A ground-state bootstrap for a spin-½ chain with XXZ, XYY and ZZ terms

Each site n ∈ ℤ has a spin ½, with Pauli matrices Xₙ, Yₙ, Zₙ, and

H = Σₙ [−XₙXₙ₊₁Zₙ₊₂ + 0.5 (XₙYₙ₊₁Yₙ₊₂ + ZₙZₙ₊₁)].

Without a trial state, bound ⟨ZₙZₙ₊₁⟩ and the energy per site, e, in every translation-invariant ground state.

Bounds are rounded outwards (lower ones down, upper ones up). Widths and percentages come from the printed bounds.

A ground state is stationary and no local operator A can lower its energy, so ⟨[H, A]⟩ = 0 and ⟨A†[H, A]⟩ ≥ 0. Here

[H, Xₙ] = 2i(0.5Zₙ₋₁Yₙ + 0.5YₙZₙ₊₁ − Xₙ₋₂Xₙ₋₁Yₙ − 0.5Xₙ₋₂Yₙ₋₁Zₙ − 0.5Xₙ₋₁ZₙYₙ₊₁),
[H, Yₙ] = 2i(−0.5Zₙ₋₁Xₙ − 0.5XₙZₙ₊₁ + Xₙ₋₂Xₙ₋₁Xₙ − Xₙ₋₁ZₙZₙ₊₁ − ZₙXₙ₊₁Zₙ₊₂ + 0.5ZₙYₙ₊₁Yₙ₊₂),
[H, Zₙ] = 2i(0.5Xₙ₋₂Yₙ₋₁Xₙ + 0.5Xₙ₋₁XₙYₙ₊₁ + Xₙ₋₁YₙZₙ₊₁ + YₙXₙ₊₁Zₙ₊₂ − 0.5YₙYₙ₊₁Yₙ₊₂).

A semidefinite program over locally translation-invariant density matrices on four spins gives only ⟨ZₙZₙ₊₁⟩ ≥ −1. Each line adds one equation, or the real part of one inequality, rescaled and with its strings translated to the origin. It was picked for its gain and brevity, from up to 12 violated ones tried at that step. Its value at the previous optimum and the program's new bound follow.
- A = Y₁X₂: ⟨X₁Z₃ + 2Z₁Z₃ − Y₁Y₂Z₃ + Z₁X₂X₃ − 2X₁X₂X₃X₄⟩ = 0 (was 2.00), and still ⟨ZₙZₙ₊₁⟩ ≥ −1.
- A = Z₁Y₂: ⟨X₁ − X₁X₂ + Y₁Y₃ + Z₁X₂Z₃ − X₁Y₂X₃Y₄ + 2Z₁Z₂X₃Z₄ − Z₁Z₂Y₃Y₄⟩ = 0 (was 1.00), and now ⟨ZₙZₙ₊₁⟩ ≥ −0.934.
- A = Y₁: ⟨X₁Z₂ + Z₁X₂ − 2X₁X₂X₃ + 2X₁Z₂Z₃ + 2Z₁X₂Z₃ − Z₁Y₂Y₃⟩ = 0 (was 0.71), and now ⟨ZₙZₙ₊₁⟩ ≥ −0.899.
- A = X₁Y₂: ⟨X₁Z₂ + 2Z₁Z₂ − 2X₁X₃ + X₁X₂Z₃ − Z₁Y₂Y₃ + 2X₁X₂Y₃Y₄ + X₁Y₂Z₃Y₄ + 2X₁Z₂X₃Z₄ − X₁Z₂Y₃Y₄⟩ = 0 (was −0.39), and now ⟨ZₙZₙ₊₁⟩ ≥ −0.884.

Starting afresh from ⟨ZₙZₙ₊₁⟩ ≤ 1:
- A = 3X₂ − iZ₁Y₂: ⟨10Z₁Z₂ + 3Z₁Z₃ − 3X₁X₂X₃ − 10X₁X₂Z₃ + 11X₁Y₂Y₃ + 3Y₁X₂Y₃⟩ ≤ −3 (was 13.00), and now ⟨ZₙZₙ₊₁⟩ ≤ 0.720.
- A = Y₁: ⟨X₁Z₂ + Z₁X₂ − 2X₁X₂X₃ + 2X₁Z₂Z₃ + 2Z₁X₂Z₃ − Z₁Y₂Y₃⟩ = 0 (was −1.16), and now ⟨ZₙZₙ₊₁⟩ ≤ 0.672.
- A = Y₁Z₂ + 3iZ₁X₂: ⟨3X₁Z₂ − 26Z₁Z₂ − 6X₁X₃ + 21X₁X₂Z₃ − 11X₁Y₂Y₃ − 3Z₁Y₂Y₃ + 6X₁X₂Y₃Y₄ − 3X₁Y₂Z₃Y₄ + 6X₁Z₂X₃Z₄ − 3X₁Z₂Y₃Y₄⟩ ≥ 0 (was −7.61), and now ⟨ZₙZₙ₊₁⟩ ≤ 0.624.
- A = X₁Y₂: ⟨X₁Z₂ + 2Z₁Z₂ − 2X₁X₃ + X₁X₂Z₃ − Z₁Y₂Y₃ + 2X₁X₂Y₃Y₄ + X₁Y₂Z₃Y₄ + 2X₁Z₂X₃Z₄ − X₁Z₂Y₃Y₄⟩ = 0 (was 2.08), and now ⟨ZₙZₙ₊₁⟩ ≤ 0.499.

Starting afresh from e ≤ 1.109:
- A = Y₁ + 3iX₁Z₂: ⟨10Z₁Z₂ + 3Z₁Z₃ − 30X₁X₂Z₃ + 14X₁Y₂Y₃ + 3Y₁X₂Y₃ + 6Y₁Y₂Z₃ − 6X₁X₂Z₄⟩ ≤ −3 (was 37.05), and now e ≤ 0.215.
- A = X₁Y₂ − 3Y₁X₂: ⟨10Z₁Z₂ − 6Z₁Z₃ + 3X₁X₂X₃ − 22X₁X₂Z₃ + 6X₁Y₂Y₃ − 6Y₁Y₂Z₃ + 6X₁X₂Z₄⟩ ≤ 0 (was 11.57), and now e ≤ 0.110.
- A = 3X₂ − iZ₁Y₂: ⟨10Z₁Z₂ + 3Z₁Z₃ − 3X₁X₂X₃ − 10X₁X₂Z₃ + 11X₁Y₂Y₃ + 3Y₁X₂Y₃⟩ ≤ −3 (was 9.52), and now e ≤ 0.001.

The state may be averaged over complex conjugation and over the Pauli strings that commute with H, which settles many equations. With the remaining ones that fit the window (for single strings A within it), and the inequalities of all A on k adjacent spins, the bounds are as follows. Widths are those of e, relative to the estimate |e| ≈ 0.91383 from the trial state below.

spins | k | equations | ⟨ZₙZₙ₊₁⟩ | e | width / |e| | time
3 | 1 | 1 | −1 to 0.798 | −1.332 to 0.001 | 146% | 0.04 s
4 | 2 | 5 | −0.843 to 0.413 | −1.138 to −0.186 | 104% | 0.09 s
5 | 3 | 22 | −0.722 to 0.100 | −0.9758 to −0.547 | 47% | 1 s
6 | 3 | 92 | −0.685 to 0.052 | −0.975 to −0.555 | 46% | 26 s

A matrix-product state of bond dimension 32 has ⟨ZₙZₙ₊₁⟩ = −0.6082 and proves e ≤ −0.91383. On five spins:

conditions | ⟨ZₙZₙ₊₁⟩
equations only | −0.787 to 0.794
equations, k = 1 | −0.787 to 0.579
equations, k = 2 | −0.784 to 0.346
equations, k = 3 | −0.722 to 0.100
e ≤ −0.91383 only | −0.810 to −0.266
equations, k = 3, e ≤ −0.91383 | −0.708 to −0.332

The interval from commutators, of width 0.822, is 1.5 times wider than the one from the trial energy, of width 0.544. On five spins positivity alone gives e ≥ −0.9798, and commutators raise that to −0.9758, closing about 6% of its gap to −0.91383. Without a trial state, the best bounds are −0.685 ≤ ⟨ZₙZₙ₊₁⟩ ≤ 0.052 and −0.975 ≤ e ≤ −0.555. They come from the first table's row for six spins. The programs' certificates are not printed.